Proving the ground-state spin of a square-planar d⁶ complex as the crystal field varies

The cluster has seven orbitals and 10 electrons, with model parameters in eV:
- ion A: orbitals xz, yz, xy, z² and x²−y² at ε = −14.2, with x²−y² raised by 2; U = 4, J = 0.8
- ligand L: orbitals z² and x²−y² at ε = 0; no interaction
Each atom has Σ εᵢnᵢ + U Σ nᵢ↑nᵢ↓, plus Kanamori's (U − 5J/2)nᵢnⱼ − 2J Sᵢ·Sⱼ + J(c†ᵢ↑c†ᵢ↓cⱼ↓cⱼ↑ + h.c.) for each pair of its orbitals. The hopping −t Σσ (c†ᵢσ cⱼσ + h.c.) has t = 1.2 for A(z²)–L(z²); t = 2.04 for A(x²−y²)–L(x²−y²). Ligand orbitals are named after the d orbitals whose symmetry they share.

Let H(λ) be this Hamiltonian with λ eV added to the levels of A(z²) and A(x²−y²). E(S) is the finite model's lowest energy with 10 electrons and total spin S. Which spin is lowest at each point of 0 ≤ λ ≤ 1.5?

Lower bounds are rounded down, intervals where the spin is proved are rounded inwards, and those that contain a crossing outwards. Percentages come from the printed intervals.

Values on a grid prove nothing in between, but each E is a minimum of functions linear in λ, and so is concave. It therefore lies above the chord through any two lower bounds, between their points, and below the straight line ⟨H(λ)⟩ of any one trial state, whose slope is that state's occupation of the raised orbitals. The lower bounds below come from verified Cholesky factorizations (the numbers of multiplets are 196 for S = 0 and 210 for S = 1; 0.1 s in all), and the lines from the lowest state at each point, rounded upwards.

λ | E(0) ≥ | line above E(0) | E(1) ≥ | line above E(1) | other spins ≥
0 | −55.7894 | −55.7893 + 1.3739λ | −56.1045 | −56.1044 + 1.9236λ | −55.3540
0.56 | −55.0575 | −55.752 + 1.2404λ | −55.0577 | −56.0749 + 1.8167λ | −54.0090
0.6 | −55.0080 | −55.7464 + 1.2309λ | −54.9851 | −56.0707 + 1.8094λ | −53.9148
1.5 | −53.9959 | −55.5247 + 1.0193λ | −53.4273 | −55.9113 + 1.6562λ | −51.8461

The lines above E(0) from λ = 0.6 and 1.5 meet at λ ≈ 1.04773, at a height of −54.4567. The nearest rival chord, under E(1), is at −54.2101 there and clears both ends too, so S = 0 on that whole interval. Between λ = 0 and 0.56, the chord under E(0) minus the line −56.1044 + 1.9236λ above E(1) goes from 0.3150 to −0.030316, which gives S = 1 from 0 up to 0.510. The points were chosen one at a time, each near the middle of a long stretch that was still open. Using every interval's chords and the lines from its two ends, they decide this much:

point added | proved | share of the range left open
0 and 1.5 | S = 1 on (0, 0.43); S = 0 on (0.76, 1.5) | 22%
0.6 | S = 1 on (0, 0.554); S = 0 on (0.565, 1.5) | 0.73%
0.56 | S = 1 on (0, 0.56008); S = 0 on (0.56057, 1.5) | 0.033%

The triplet and the singlet cross somewhere in 0.56008 ≤ λ ≤ 0.56057. At λ = 0.56 their lines' slopes are 1.8167 and 1.2404, so raising λ favours the singlet.